From DQ towards DQG, one inequality at a time: quartet BSi, (7e, 8o)

The bond length is set to 1.91 Å. H is the Coulomb Hamiltonian of 7 electrons in the 8 natural orbitals of a ⁴A₂ CASSCF/def2-TZVP solution, with 6 inner orbitals (4 a₁, 1 b₁, 1 b₂) kept full. This finite model is defined by its integrals in double precision, and its lower bounds say nothing about the continuum.

Orbitals (C2v labels; main atomic weights):
1 (a₁): σ; Si 3s 51%, B 2s 30%
2 (a₁): nonbonding σ; Si 3p 39%, Si 3s 33%
3 (a₁): σ on B; B 2p 59%, B 2s 26%
4 (b₁), 5 (b₂): π; Si 3p 54%, B 2p 45%
6 (b₁), 7 (b₂): π*; B 2p 51%, Si 3p 45%
8 (a₁): σ*; Si 3p 41%, B 2p 24%, B 2s 16%

The determinant Φ with occupations |22111000⟩ and unpaired spins up lies at −313.4636 hartree. E is H's lowest quartet eigenvalue, in millihartree (mEh) from there, and −E will be called the correlation energy. Starting from the DQ lower bound, how much does each short violated inequality of type G buy?

Energy bounds are rounded outwards (lower ones down, upper ones up). The gaps and percentages that follow come from the printed numbers.

⟨H⟩ is linear in the one- and two-electron density matrices (the moments), so its minimum under conditions that every state obeys is a lower bound, here certified in interval arithmetic. The minimizing moments are called the optimum. With annihilators a, occupations n = a†a and their total N, ⟨B†B⟩ ≥ 0 for any linear combination B of monomials aa (D), a†a† (Q) or a†a (G). With S_z = S = 3/2, the sum rules are ⟨X(N↑ − 5)⟩ = ⟨X(N↓ − 2)⟩ = ⟨XS₊⟩ = 0 for X = 1 or a†a.

Full CI (352 ⁴A₂ functions) gives a state Ψ with the leading weights |22111000⟩ 0.909, |21201100⟩ 0.010, |21210010⟩ 0.010, |22100110⟩ 0.0096, |20111200⟩ 0.0067, |20111020⟩ 0.0067 and occupations 1.973, 1.914, 1.011, 0.981, 0.981, 0.055, 0.055, 0.029. Ψ proves E ≤ −66.41 and is numerically exact, so a lower bound's gap to that is its own slack. DQ gives E ≥ −511.8, a gap of 671% of the correlation energy, and DQG gives E ≥ −77.59 (17%, in 0.4 s). Each step below finds a few monomials that expose a violation in the last optimum, imposes the condition on all their combinations (a small block of its matrix), and minimizes again. Progress is given as a share of the way from DQ to DQG. Moments are uncertified, and those of the DQ optimum include the occupations 1.256, 1.131, 0.845, 0.971, 0.971, 0.737, 0.737, 0.351.

Step 1. The optimum violates G on orbitals 5 [π] and 7 [π*]. Take B₁ = a†₇↑a₅↓ and B₂ = a†₅↑a₇↓.
rounded mean of | Ψ | DQ
B₁†B₁ = n₅↓(1−n₇↑) = n₅↓ − n₅↓n₇↑ | 0.002 | −0.128
B₂†B₂ = (1−n₅↑)n₇↓ = n₇↓ − n₅↑n₇↓ | 0.000 | −0.142
B₁†B₂ = a†₅↓a₇↑a†₅↑a₇↓ = −a†₅↑a†₅↓a₇↓a₇↑ | 0.000 | 0.402
The last column's −0.142 for B₂ is already impossible, and the cross term makes it worse. For B = B₁ − B₂, ⟨B†B⟩ = −0.128 − 0.142 − 2×0.402 = −1.074, against 0.002 in Ψ. Then E ≥ −501.9, up by 9.9, and 2.3% of the way.

Step 2. The optimum violates G on orbitals 4 [π] and 6 [π*]. Take B₁ = a†₆↑a₆↓ and B₂ = a†₄↑a₄↓.
rounded mean of | Ψ | after step 1
B₁†B₁ = (1−n₆↑)n₆↓ = n₆↓ − n₆↑n₆↓ | 0.001 | −0.060
B₂†B₂ = (1−n₄↑)n₄↓ = n₄↓ − n₄↑n₄↓ | 0.001 | −0.097
B₁†B₂ = a†₆↓a₆↑a†₄↑a₄↓ = a†₄↑a†₆↓a₆↑a₄↓ | 0.000 | 0.350
The last column's −0.097 for B₂ is already impossible, and the cross term makes it worse. For B = B₁ − B₂, ⟨B†B⟩ = −0.060 − 0.097 − 2×0.350 = −0.857, against 0.002 in Ψ. Then E ≥ −494.7, up by 7.2, and 3.9% of the way.

Step 3. The optimum violates G on orbitals 4, 5 [π] and 6, 7 [π*]. Take B₁ = a†₅↓a₇↓ and B₂ = a†₄↑a₆↑.
rounded mean of | Ψ | after step 2
B₁†B₁ = (1−n₅↓)n₇↓ = n₇↓ − n₅↓n₇↓ | 0.009 | 0.022
B₂†B₂ = (1−n₄↑)n₆↑ = n₆↑ − n₄↑n₆↑ | 0.028 | −0.058
B₁†B₂ = a†₇↓a₅↓a†₄↑a₆↑ = −a†₄↑a†₇↓a₆↑a₅↓ | −0.001 | 0.395
The last column's −0.058 for B₂ is already impossible, and the cross term makes it worse. For B = B₁ − B₂, ⟨B†B⟩ = 0.022 − 0.058 − 2×0.395 = −0.826, against 0.039 in Ψ. Then E ≥ −490.4, up by 4.3, and 4.9% of the way.

Step 4. The optimum violates G on orbitals 4, 5 [π] and 6, 7 [π*]. Take B₁ = a†₄↓a₆↓ and B₂ = a†₅↑a₇↑.
rounded mean of | Ψ | after step 3
B₁†B₁ = (1−n₄↓)n₆↓ = n₆↓ − n₄↓n₆↓ | 0.009 | 0.015
B₂†B₂ = (1−n₅↑)n₇↑ = n₇↑ − n₅↑n₇↑ | 0.028 | −0.060
B₁†B₂ = a†₆↓a₄↓a†₅↑a₇↑ = −a†₅↑a†₆↓a₇↑a₄↓ | −0.001 | 0.454
The last column's −0.060 for B₂ is already impossible, and the cross term makes it worse. For B = B₁ − B₂, ⟨B†B⟩ = 0.015 − 0.060 − 2×0.454 = −0.953, against 0.039 in Ψ. Then E ≥ −481.7, up by 8.7, and 6.9% of the way.

Step 5. The optimum violates G on orbitals 1 [σ], 2 [nonbonding σ], 5 [π] and 7 [π*]. Take B₁ = a†₅↑a₇↓ and B₂ = a†₁↑a₂↓.
rounded mean of | Ψ | after step 4
B₁†B₁ = (1−n₅↑)n₇↓ = n₇↓ − n₅↑n₇↓ | 0.000 | 0.067
B₂†B₂ = (1−n₁↑)n₂↓ = n₂↓ − n₁↑n₂↓ | 0.004 | −0.005
B₁†B₂ = a†₇↓a₅↑a†₁↑a₂↓ = a†₁↑a†₇↓a₅↑a₂↓ | 0.000 | −0.165
The last column's −0.005 for B₂ is already impossible, and the cross term makes it worse. For B = B₁ + B₂, ⟨B†B⟩ = 0.067 − 0.005 − 2×0.165 = −0.268, against 0.004 in Ψ. Then E ≥ −481.2, up by 0.5, and 7.0% of the way.

Step 6. The optimum violates G on orbitals 2 [nonbonding σ] and 4 [π]. For B = a†₄↑a₂↓, B†B = n₂↓(1−n₄↑) = n₂↓ − n₂↓n₄↑ has the mean 0.015 in Ψ, but −0.162 in that optimum. Then E ≥ −480.5, up by 0.7, and 7.2% of the way.

Step 7. The optimum violates G on orbitals 1 [σ] and 6 [π*]. Take B₁ = a†₆↑a₆↓ and B₂ = a†₁↑a₁↓.
rounded mean of | Ψ | after step 6
B₁†B₁ = (1−n₆↑)n₆↓ = n₆↓ − n₆↑n₆↓ | 0.001 | 0.062
B₂†B₂ = (1−n₁↑)n₁↓ = n₁↓ − n₁↑n₁↓ | 0.004 | −0.057
B₁†B₂ = a†₆↓a₆↑a†₁↑a₁↓ = a†₁↑a†₆↓a₆↑a₁↓ | 0.001 | −0.190
The last column's −0.057 for B₂ is already impossible, and the cross term makes it worse. For B = B₁ + B₂, ⟨B†B⟩ = 0.062 − 0.057 − 2×0.190 = −0.375, against 0.007 in Ψ. Then E ≥ −473.5, up by 7.0, and 8.8% of the way.

Step 8. The optimum violates G on orbitals 3 [σ on B] and 4 [π]. For B = a†₃↑a₄↓, B†B = (1−n₃↑)n₄↓ = n₄↓ − n₃↑n₄↓ has the mean 0.003 in Ψ, but −0.169 in that optimum. Then E ≥ −473.2, up by 0.3, and 8.9% of the way.

Step 9. The optimum violates G on orbitals 2 [nonbonding σ], 3 [σ on B], 4 [π] and 6 [π*]. Take B₁ = a†₆↑a₂↓ and B₂ = a†₄↑a₃↓.
rounded mean of | Ψ | after step 8
B₁†B₁ = n₂↓(1−n₆↑) = n₂↓ − n₂↓n₆↑ | 0.923 | 0.127
B₂†B₂ = n₃↓(1−n₄↑) = n₃↓ − n₃↓n₄↑ | 0.012 | 0.067
B₁†B₂ = a†₂↓a₆↑a†₄↑a₃↓ = −a†₂↓a†₄↑a₆↑a₃↓ | 0.098 | 0.301
In the last column the cross term's size exceeds the Cauchy–Schwarz limit √(0.127×0.067) = 0.092. For B = B₁ − B₂, ⟨B†B⟩ = 0.127 + 0.067 − 2×0.301 = −0.408, against 0.739 in Ψ. Then E ≥ −470.9, up by 2.3, and 9.4% of the way.

Step 10. The optimum violates G on orbitals 2 [nonbonding σ], 3 [σ on B], 4 [π] and 6 [π*]. Take B₁ = a†₃↑a₄↓ and B₂ = a†₂↑a₆↓.
rounded mean of | Ψ | after step 9
B₁†B₁ = (1−n₃↑)n₄↓ = n₄↓ − n₃↑n₄↓ | 0.003 | 0.000
B₂†B₂ = (1−n₂↑)n₆↓ = n₆↓ − n₂↑n₆↓ | 0.007 | −0.029
B₁†B₂ = a†₄↓a₃↑a†₂↑a₆↓ = −a†₂↑a†₄↓a₆↓a₃↑ | 0.004 | 0.156
The last column's −0.029 for B₂ is already impossible, and the cross term makes it worse. For B = B₁ − B₂, ⟨B†B⟩ = 0.000 − 0.029 − 2×0.156 = −0.341, against 0.002 in Ψ. Then E ≥ −470.0, up by 0.9, and 9.6% of the way.

Some later steps, taken in the same way:
step | type | the block's lowest eigenvalue | E ≥ | of the way | gap over −E
15 | G | −0.15 | −464.4 | 11% | 599%
20 | G | −0.11 | −462.3 | 11% | 596%
30 | G | −0.087 | −442.6 | 16% | 566%
40 | G | −0.062 | −432.9 | 18% | 552%

At step 10, withdrawing the block of step 1, 2, 3, 4, 5, 6, 7, 8, 9 or 10 would cost 0.4, 6.0, 8.9, 6.7, 7.8, 0.1, 10.5, under 0.1, 2.7 or 0.9 mEh. After step 40, the whole matrix still has an eigenvalue of −1.1 in G.